Anticommutation bounds for Ising bonds with mixed axes on a sawtooth chain of 6 triangles

With Pauli matrices X, Y, Z on 13 sites, H is the sum of
−XᵢXⱼ on i–j = 1–3, 11–13
−3ZᵢZⱼ on i–j = 2–3, 4–5, 5–6, 5–7, 7–9, 8–9, 9–10, 11–12
−YᵢYⱼ on i–j = 1–2, 3–4, 3–5, 6–7, 7–8, 9–11, 10–11, 12–13
Bound its lowest eigenvalue E₀.

Bounds, including those on the stars' eigenvalues, are rounded outwards (lower ones down, upper ones up). Percentages come from the printed bounds.

The 18 terms alone give E₀ ≥ −10×1 − 8×3 = −34. If strings P anticommute in pairs, (Σ cP)² = Σ c². Split H into such groups, and add up their minima:
  −X₁X₃ − 3Z₂Z₃ − Y₁Y₂ ≥ −√11
  −X₁₁X₁₃ − 3Z₁₁Z₁₂ − Y₁₂Y₁₃ ≥ −√11
  −3Z₄Z₅ − Y₃Y₄ ≥ −√10
  −3Z₅Z₆ − Y₃Y₅ ≥ −√10
  −3Z₅Z₇ − Y₆Y₇ ≥ −√10
  −3Z₇Z₉ − Y₇Y₈ ≥ −√10
  −3Z₈Z₉ − Y₉Y₁₁ ≥ −√10
  −3Z₉Z₁₀ − Y₁₀Y₁₁ ≥ −√10
So E₀ ≥ −2×√11 − 6×√10 ≥ −25.607.

Or split H into stars, each with half of each of one site's bonds. Their lowest eigenvalues are at least −0.708 for {1,13}, −1.582 for {2,4,6,8,10,12}, −1.871 for {3,11}, −4.528 for {5,9} and −3.163 for {7}, so E₀ ≥ −26.869.

From above, take a stabilizer state with Z₂Z₃ = Z₄Z₅ = Z₅Z₆ = Z₅Z₇ = Z₇Z₉ = Z₈Z₉ = Z₉Z₁₀ = Z₁₁Z₁₂ = +1. The other 10 terms average 0, as each anticommutes with one of these (X₁X₃ with Z₂Z₃, X₁₁X₁₃ with Z₁₁Z₁₂, Y₁Y₂ with Z₂Z₃, Y₃Y₄ with Z₂Z₃, Y₃Y₅ with Z₂Z₃, Y₆Y₇ with Z₅Z₆, Y₇Y₈ with Z₅Z₇, Y₉Y₁₁ with Z₇Z₉, …). So E₀ ≤ −8×3 = −24.

A Lanczos vector on 8192 states certifies E₀ ≤ −25.00431. Relative to that upper bound, the groups are 2.4% off, the stars 7.5% and the stabilizer state 4.0%. A moment bound minimizes ⟨H⟩ requiring only ⟨O†O⟩ ≥ 0, for O in the span of 1 and:
  the 39 single Paulis (23 moments after symmetry): no gain over −34
  the 18 terms, knowing only which anticommute (Lovász): E₀ ≥ −25.607, 2.4% off
  the terms, with their true products (76 moments): E₀ ≥ −25.607, 2.4% off
  + all strings on a site or bond (203 moments, 0.2 s): E₀ ≥ −25.242, 0.95% off
  + products of touching terms (369 moments, 0.3 s): E₀ ≥ −25.0064, 0.0084% off
  + products of any two terms (1248 moments, 3 s): E₀ ≥ −25.0044, <0.001% off

Uncertified means of each type of term:
term | Lovász | last relaxation | a ground state
XX | 0.300 | 0.295 | 0.295
ZZ | 0.938 | 0.960 | 0.960
YY | 0.312 | 0.172 | 0.172